Gap at charge neutrality of a Dirac cone in a square superlattice with plane group p4

In the infinite plane, H = σ·p + U + mσz with p = −i∇ and

U = 0.2 C₁ + 0.05 C₂
m = 0.1
C₁ = cos x + cos y
C₂ = cos(2x − y) + cos(x + 2y)

The coordinates are the phases of the reciprocal basis vectors b₁ and b₂, the second anticlockwise of the first, and energies are in units of ħ|b₁| times the cone's velocity. Reciprocal vectors G = (h, j) have integer entries, and |G|² = h² + j². Number the bands in order as …, −1, 1, …, continuing from the bare cones. Bound Δ = min E₁(k) − max E₋₁(k).

Bounds, including those on ‖W‖ and |k| below, are rounded outwards (lower ones down, upper ones up). Percentages and bounds on Δ come from the printed numbers.

Term-by-term estimates bound the two entries of W = U + mσz: −0.4 ≤ 0.1 + 0.2 C₁ + 0.05 C₂ ≤ 0.6 and −0.6 ≤ −0.1 + 0.2 C₁ + 0.05 C₂ ≤ 0.4. So ‖W‖ ≤ 0.6.

H has no lowest level, so a truncated matrix A gives no bound by itself. In the window |E| < 0.68, and for |k| ≤ 0.708, an omitted wave keeps a margin d = |G| − 0.708 − 0.6 − 0.68. If every d is positive, the omitted block of H − E has an inverse between ±1/d, even while W is being switched on. So by the Schur complement, with N states kept, bands −1 and 1 lie between levels N/2 and N/2 + 1 of A − R and the same levels of A + R, where R = Σ W|p⟩⟨p|W/d over the omitted states. A bound counts only if it falls inside the window. Where a coarse search puts the edges:

states | least d | E₋₁ at Γ, in A | certified | E₁ at Γ, in A | certified
18 | (√4 − 0.708) − 1.28 ≈ 0.01 | −0.0920 | [−0.18, 0.12] | 0.0920 | [−0.12, 0.18]
42 | (√8 − 0.708) − 1.28 ≈ 0.84 | −0.09177 | [−0.09188, −0.09166] | 0.09177 | [0.09166, 0.09188]
90 | (√16 − 0.708) − 1.28 ≈ 2.01 | −0.09176 | [−0.09177, −0.09175] | 0.09176 | [0.09175, 0.09177]

In A, E₋₁ is too low with 18 states, and E₁ is too high with 18 states. The lattice's symmetries, with the spin turned to match, leave 1/4 of the zone, a triangle with corners Γ = (0, 0), M = (1/2, 1/2) and M′ = (1/2, −1/2).

k | bare cones | E₋₁ | E₁
Γ | 0, 0 | [−0.092, −0.091] | [0.091, 0.092]
(1/2, 0) | −0.50, 0.50 | [−0.470, −0.469] | [0.469, 0.470]
M | −0.71, 0.71 | [−0.586, −0.585] | [0.585, 0.586]

A is affine in k. On a triangle, the top Ritz value of A + R in the centre's states up to band −1 is convex, and so greatest at a corner. Six triangles give E₋₁ ≤ −0.040:

corners | top Ritz value there
Γ, (1/4, 0), (1/4, −1/4) | −0.040, −0.231, −0.321
Γ, (1/4, 1/4), (1/4, 0) | −0.040, −0.321, −0.231
(1/4, −1/4), (1/2, 0), M′ | −0.333, −0.409, −0.549
(1/4, 0), (1/4, 1/4), (1/2, 0) | −0.247, −0.298, −0.457
(1/4, 0), (1/2, 0), (1/4, −1/4) | −0.247, −0.457, −0.298
(1/4, 1/4), M, (1/2, 0) | −0.333, −0.549, −0.409

For E₁, add to A − R a large multiple of the projector on the centre's states up to band −1. By its rank, the least eigenvalue is still at most the level that bounds E₁. That is concave, and so least at a corner. Six triangles give E₁ ≥ 0.040:

corners | least eigenvalue there
Γ, (1/4, 0), (1/4, −1/4) | 0.040, 0.231, 0.321
Γ, (1/4, 1/4), (1/4, 0) | 0.040, 0.321, 0.231
(1/4, −1/4), (1/2, 0), M′ | 0.333, 0.408, 0.549
(1/4, 0), (1/4, 1/4), (1/2, 0) | 0.247, 0.297, 0.457
(1/4, 0), (1/2, 0), (1/4, −1/4) | 0.247, 0.457, 0.297
(1/4, 1/4), M, (1/2, 0) | 0.333, 0.549, 0.408

Conversely, E₋₁ ≥ −0.09177 at Γ and E₁ ≤ 0.09177 there too, so Δ ≤ 0.18354. The slack is the distance to that, as a share of its size. Now bisect the worst cell repeatedly, each half keeping its parent's bound if that is better.

triangles | max E₋₁ ≤ | min E₁ ≥ | Δ ≥ | slack | time
6 + 6 | −0.040 | 0.040 | 0.080 | 56% | 0.2 s
24 + 24 | −0.09142 | 0.09141 | 0.18283 | 0.39% | 0.9 s

So 0.18283 ≤ Δ ≤ 0.18354. Discarding the cells whose bounds rule them out puts the maximum within 0.016 of Γ and the minimum within 0.016 of Γ, up to symmetry.